A ground-state bootstrap for a spin-½ chain with XYY and Z terms

Each site n ∈ ℤ has a spin ½, with Pauli matrices Xₙ, Yₙ, Zₙ, and

H = Σₙ [−XₙYₙ₊₁Yₙ₊₂ − 0.25 Zₙ].

Without a trial state, bound ⟨ZₙZₙ₊₂⟩ and the energy per site, e, in every translation-invariant ground state.

Bounds are rounded outwards (lower ones down, upper ones up). Widths and percentages come from the printed bounds.

A ground state is stationary and no local operator A can lower its energy, so ⟨[H, A]⟩ = 0 and ⟨A†[H, A]⟩ ≥ 0. Here

[H, Xₙ] = 2i(−0.25Yₙ + Xₙ₋₂Yₙ₋₁Zₙ + Xₙ₋₁ZₙYₙ₊₁),
[H, Yₙ] = 2i(0.25Xₙ − ZₙYₙ₊₁Yₙ₊₂),
[H, Zₙ] = 2i(−Xₙ₋₂Yₙ₋₁Xₙ − Xₙ₋₁XₙYₙ₊₁ + YₙYₙ₊₁Yₙ₊₂).

A semidefinite program over locally translation-invariant density matrices on four spins gives only ⟨ZₙZₙ₊₂⟩ ≥ −1. Each line adds one equation, or the real part of one inequality, rescaled and with its strings translated to the origin. It was picked for its gain and brevity, from up to 12 violated ones tried at that step. Its value at the previous optimum and the program's new bound follow. Any last steps that gained almost nothing are left out.
- A = X₁X₂ + 2iY₁X₂ − Y₁Y₂: ⟨2Z₁ − Z₁Z₂ + 4X₁Y₂Y₃ + Y₁X₂Y₃⟩ ≥ 1 (was 0.00), and now ⟨ZₙZₙ₊₂⟩ ≥ −0.968.

Starting afresh from ⟨ZₙZₙ₊₂⟩ ≤ 1:
- A = X₁ + 2iY₁: ⟨5Z₁ + 24X₁Y₂Y₃⟩ ≥ 4 (was 0.00), and still ⟨ZₙZₙ₊₂⟩ ≤ 1.
- A = Y₁X₂X₃: ⟨X₁X₂X₃ − Y₁X₂Y₃ − Y₁Y₂X₃ + 4Z₁Z₂Z₃ + 4X₁Z₃X₄ + 4Y₁Z₃Y₄⟩ = 0 (was 3.37), and now ⟨ZₙZₙ₊₂⟩ ≤ 0.989.

Starting afresh from e ≤ 0.733:
- A = X₁X₂ + 2iX₁Y₂ − Y₁Y₂: ⟨2Z₁ − Z₁Z₂ + 8X₁Y₂Y₃ + Y₁X₂Y₃ − 2X₁Y₂Y₃Z₄ − 2Z₁X₂Y₃Y₄⟩ ≥ 1 (was −6.91), and now e ≤ 0.286.
- A = 2X₁ + iY₁ + X₁Z₂: ⟨Z₁ + Z₁Z₂ + 12X₁Y₂Y₃ − 2Y₁X₂Y₃ + 4X₁Y₂Y₃Z₄⟩ ≥ 1 (was −7.12), and now e ≤ 0.034.
- A = 3Y₂ + Z₁Y₂: ⟨5Z₁ + 3Z₁Z₂ + 26X₁Y₂Y₃ + 12Z₁X₂Y₃Y₄⟩ ≥ 0 (was −12.81), and now e ≤ −0.025.

The state may be averaged over complex conjugation and over the Pauli strings that commute with H, which settles many equations. With the remaining ones that fit the window (for single strings A within it), and the inequalities of all A on k adjacent spins, the bounds are as follows. Widths are those of e, relative to the estimate |e| ≈ 0.58341 from the trial state below.

spins | k | equations | ⟨ZₙZₙ₊₂⟩ | e | width / |e| | time
3 | 1 | 0 | −1 to 1 | −1.031 to −0.127 | 155% | 0.06 s
4 | 2 | 2 | −0.957 to 0.983 | −0.731 to −0.181 | 94% | 0.1 s
5 | 3 | 11 | −0.385 to 0.535 | −0.630 to −0.474 | 27% | 0.2 s
6 | 4 | 33 | −0.310 to 0.517 | −0.630 to −0.494 | 23% | 4 s

A matrix-product state of bond dimension 32 has ⟨ZₙZₙ₊₂⟩ = 0.4700 and proves e ≤ −0.58341. On six spins:

conditions | ⟨ZₙZₙ₊₂⟩
equations only | −0.904 to 1
equations, k = 1 | −0.781 to 0.839
equations, k = 2 | −0.679 to 0.771
equations, k = 3 | −0.342 to 0.524
equations, k = 4 | −0.310 to 0.517
e ≤ −0.58341 only | −0.399 to 0.709
equations, k = 4, e ≤ −0.58341 | −0.280 to 0.496

The interval from commutators, of width 0.827, is 1.3 times narrower than the one from the trial energy, of width 1.108. On six spins positivity alone gives e ≥ −0.630, and commutators add nothing to these digits. Without a trial state, the best bounds are −0.310 ≤ ⟨ZₙZₙ₊₂⟩ ≤ 0.517 and −0.630 ≤ e ≤ −0.494. They come from the first table's row for six spins. The programs' certificates are not printed.